Lower bounds from smaller clusters, for charges (−1, −1, −1, +2) of masses (3, 1.5, 1.5, 1) in a plane

Four point charges move in a continuous plane, with H = Σ pᵢ²/2mᵢ + Σᵢ<ⱼ qᵢqⱼ/rᵢⱼ and ħ = 1. Particles 1 to 4 have charges −1, −1, −1, +2 and masses 3, 1.5, 1.5, 1. E is the bottom of the spectrum, at zero total momentum, with identical particles symmetric in space. Labels such as 14 name groups of particles. Bound E by splitting H.

Bounds are rounded outwards (lower ones down, upper ones up), with each ν in the sums over pairs rounded down. Gaps, and percentages of them, come from the printed numbers.

If H is split into pieces, E is at least the sum of their ground energies. An attraction −g/r with kinetic energy νk²/2, where the momentum k is conjugate to the separation, has the ground energy −2g²/ν. An isolated pair has ν = 1/mᵢ + 1/mⱼ:
attracting pairs | g | ν | energy alone
14 | 2 | 4/3 | −6
24, 34 | 2 | 5/3 | −4.8

Drop the repulsions (12, 13, 23) and divide each particle's kinetic energy equally among its attractions. Rounded down, the pairs get ν₁₄ = 2/3; ν₂₄ = ν₃₄ = 1, so E ≥ −2[4/(2/3) + 2 × 4/1] = −28.000. Better, particle 4 gives 0.56 to 14, 0.22 to 24 and 0.22 to 34. Then ν₁₄ = 0.8933; ν₂₄ = ν₃₄ = 0.8866, and E ≥ −2[4/0.8933 + 2 × 4/0.8866] ≥ −27.003.

At zero total momentum p₁ can be eliminated, and any combination Σcₙpₙ with cⱼ − cᵢ = 1 (and c₁ = 0) is conjugate to the separation of i and j. A semidefinite program picks
k₁₄ = 0.557p₂ + 0.557p₃ + p₄, ν₁₄ = 1.095
k₂₄ = −0.702p₂ + 0.004p₃ + 0.298p₄, ν₂₄ = 1.335
k₃₄ = 0.004p₂ − 0.702p₃ + 0.298p₄, ν₃₄ = 1.335
To three decimals, Σνk² is 0.998p₂² + 0.998p₃² + 1.332p₄² + 0.664p₂·p₃ + 0.664p₂·p₄ + 0.664p₃·p₄, and twice the kinetic energy is p₂² + p₃² + 1.333p₄² + 0.667p₂·p₃ + 0.667p₂·p₄ + 0.667p₃·p₄. Unrounded, the latter minus the former is positive semidefinite. So E ≥ −2[4/1.095 + 2 × 4/1.335] ≥ −19.291.

A triple can also keep part of a repulsion. Each takes a positive part of the kinetic form, which fixes its three ν (rounded here, with their shares of the isolated values; the rest of each is spent in triples that lack that pair). Its energy is at least inf (hφ)/φ for its Hamiltonian h and any φ > 0 (Barta). Here log φ is a polynomial of 255 terms in compactified distances, and Bernstein expansions verify the infimum. With optimized shares:
124 (and likewise 134): potential −1/r₁₄ − 1.12/r₂₄ + 1/r₁₂, with ν₁₄ = 0.6451 (48%), ν₂₄ = 0.8855 (53%), ν₁₂ = 0.3226 (32%). Its pair 14 alone would have −3.100, and the triple is above −3.6297.
234: potential −0.88/r₂₄ − 0.88/r₃₄ + 1/r₂₃, with ν₂₄ = 0.6928 (42%), ν₃₄ = 0.6928 (42%), ν₂₃ = 0.3790 (28%). Its pair 24 alone would have −2.236, and the triple is above −2.4126.
So E ≥ −2 × 3.6297 − 2.4126 ≥ −9.672.

From above, 200 correlated Gaussians give E ≤ −8.876, in ball arithmetic. Relative to that energy:
pieces | E ≥ | gap | seconds
pairs, equal shares | −28.000 | 215% | –
pairs, tuned shares | −27.003 | 204% | –
pairs, mixed momenta | −19.291 | 117% | 0.01
triples | −9.672 | 9.0% | 92
Thus −9.672 ≤ E ≤ −8.876, from the row for triples. Triples close 92% of the gap that pairs leave.

The rest is uncertified. The triples' own trial energies add up to −9.565, so up to about 13% of their gap comes from bounding them, and the rest from the splitting. With the repulsions dropped, the best triples would give about −18.7. In the Gaussian state the repulsion is 4.34 (12, 13) and 1.57 (23), or 57% of the pairs' gap of 10.415. Each triple's mean in that state exceeds its bound. The last column is the loss, relative to |E|, of the best splitting without that triple and its copies.
triple | mean | excess, over all copies | loss without it
124 (×2) | −3.3657 | 0.5280 | 68%
234 | −2.1455 | 0.2671 | 23%

The relaxations' optimal ⟨1/r⟩, beside the Gaussian state's:
pairs | coupling | pairs' optimum | triples' optimum | Gaussians
12, 13 | +1 | dropped | 1.9 | 2.17
14 | −2 | 7.31 | 5.2 | 5.31
23 | +1 | dropped | 1.3 | 1.57
24, 34 | −2 | 5.99 | 3.5 | 3.26